Driven Jaynes–Cummings model with a Kerr term: bounds on ⟨σz⟩

A doublet (σz = ±1, σ₊ = σ₋† = |↑⟩⟨↓|) couples to an untruncated oscillator a. In units of a's quantum,
H = a†a + 2.5σz + 0.05a†²a² + 0.4(aσ₊ + a†σ₋) + (σ₊ + σ₋).
Enclose ⟨σz⟩ in the lowest of the states that H connects to |0,↓⟩ (no quanta).

Bounds, which may include a small safety margin, are rounded outwards (lower ones down, upper ones up), and pivots are rounded down. Widths come from the printed numbers.

aσ₊ annihilates |0,↓⟩, and σ₊ and a†σ₋ alternately generate |0,↓⟩, |0,↑⟩, |1,↓⟩, |1,↑⟩, |2,↓⟩, …. In this chain d(n) = ⟨n|H|n⟩ and β(n) = ⟨n−1|H|n⟩², counting sites from 0.
|j,↓⟩: d(2j) = 0.05j² + 0.95j − 2.5, β(2j) = 0.16j.
|j,↑⟩: d(2j+1) = 0.05j² + 0.95j + 2.5, β(2j+1) = 1.
Thus d = −2.5, 2.5, −1.5, 3.5, −0.4, 4.6, 0.8, 5.8, … and β = 0, 1, 0.16, 1, 0.32, 1, 0.48, 1, ….

The lowest state is a trial state for H + εσz, whose lowest level therefore obeys E(ε) ≤ E(0) + ε⟨σz⟩. So E(0) is needed from above, and E(±ε) from below. The state ψ = (100, −20, 8, −1) has Σψ² = 10465 and Σdψ² = −25000 + 1000 − 96 + 3.5 = −24092.5, and the links subtract 2(2000√1 + 160√0.16 + 8√1) ≥ 4144, so ⟨H⟩ ≤ (−24092.5 − 4144)/10465 ≤ −2.6981. Its own value of σz, (−10000 + 400 − 64 + 1)/10465 ≈ −0.923, is no bound.

For ε = 0.05, d(2j) = 0.05j² + 0.95j − 2.55 and d(2j+1) = 0.05j² + 0.95j + 2.55. For any weight q > 0, a link can lower the energy by at most qψ(n)² + (β/q)ψ(n−1)², by a completed square. So H ≥ diag R, with R(n) = d(n) − q(n) − β(n+1)/q(n+1) and q(0) = 0. The weights q(2j) = 0.8j and q(2j+1) = 5 give
R(2j) = 0.05j² + 0.95j − 2.55 − 0.8j − 0.2 = 0.05j² + 0.15j − 2.75,
R(2j+1) = 0.05j² + 0.95j + 2.55 − 5 − 0.2 = 0.05j² + 0.95j − 2.65.
Beyond site 3, R(n) ≥ R(4) = −2.25 ≥ x = −2.7447, so there the pivots of H − x, eliminated inwards by p(n) = d(n) − x − β(n+1)/p(n+1), are at least q(n). From q(4) = 1.6, rounding down:
p(3): 6.2947 − 0.32/1.6 → 6.0947
p(2): 1.1947 − 1/6.0947 → 1.0306
p(1): 5.2947 − 0.16/1.0306 → 5.1394
p(0): 0.1947 − 1/5.1394 → 0.0001
All are positive, so E(0.05) ≥ −2.7447.

For ε = −0.05, d(2j) = 0.05j² + 0.95j − 2.45 and d(2j+1) = 0.05j² + 0.95j + 2.45. The same q gives R(2j) = 0.05j² + 0.15j − 2.65 and R(2j+1) = 0.05j² + 0.95j − 2.75. Beyond site 3, R(n) ≥ R(4) = −2.15 ≥ x = −2.6523, and from q(4) = 1.6:
p(3): 6.1023 − 0.32/1.6 → 5.9023
p(2): 1.2023 − 1/5.9023 → 1.0328
p(1): 5.1023 − 0.16/1.0328 → 4.9473
p(0): 0.2023 − 1/4.9473 → 0.0001
So E(−0.05) ≥ −2.6523.

Hence ⟨σz⟩ ≥ (−2.7447 + 2.6981)/0.05 = −0.932 and ⟨σz⟩ ≤ (−2.6981 + 2.6523)/0.05 = −0.916. With more digits in the energies:
last site kept | ε | lower | upper | width/range of σz
1 | ±0.1 | −1.01 | −0.84 | 0.085
1 | ±0.01 | −1.67 | −0.18 | 0.75
1 | ±0.001 | −8.4 | 6.5 | 7.5
3 | ±0.1 | −0.9275 | −0.9212 | 0.0032
3 | ±0.01 | −0.9278 | −0.9211 | 0.0034
3 | ±0.001 | −0.955 | −0.894 | 0.031
7 | ±0.1 | −0.9272 | −0.9216 | 0.0028
7 | ±0.01 | −0.92476 | −0.92419 | 2.9e-4
7 | ±0.001 | −0.924504 | −0.924447 | 2.9e-5

The curvature −E″(0) ≈ 0.055 adds about 0.055|ε| to the width at small ε, while errors in the energies are divided by |ε|. From the row with last site 7 and ε = ±0.001, −0.924504 ≤ ⟨σz⟩ ≤ −0.924447.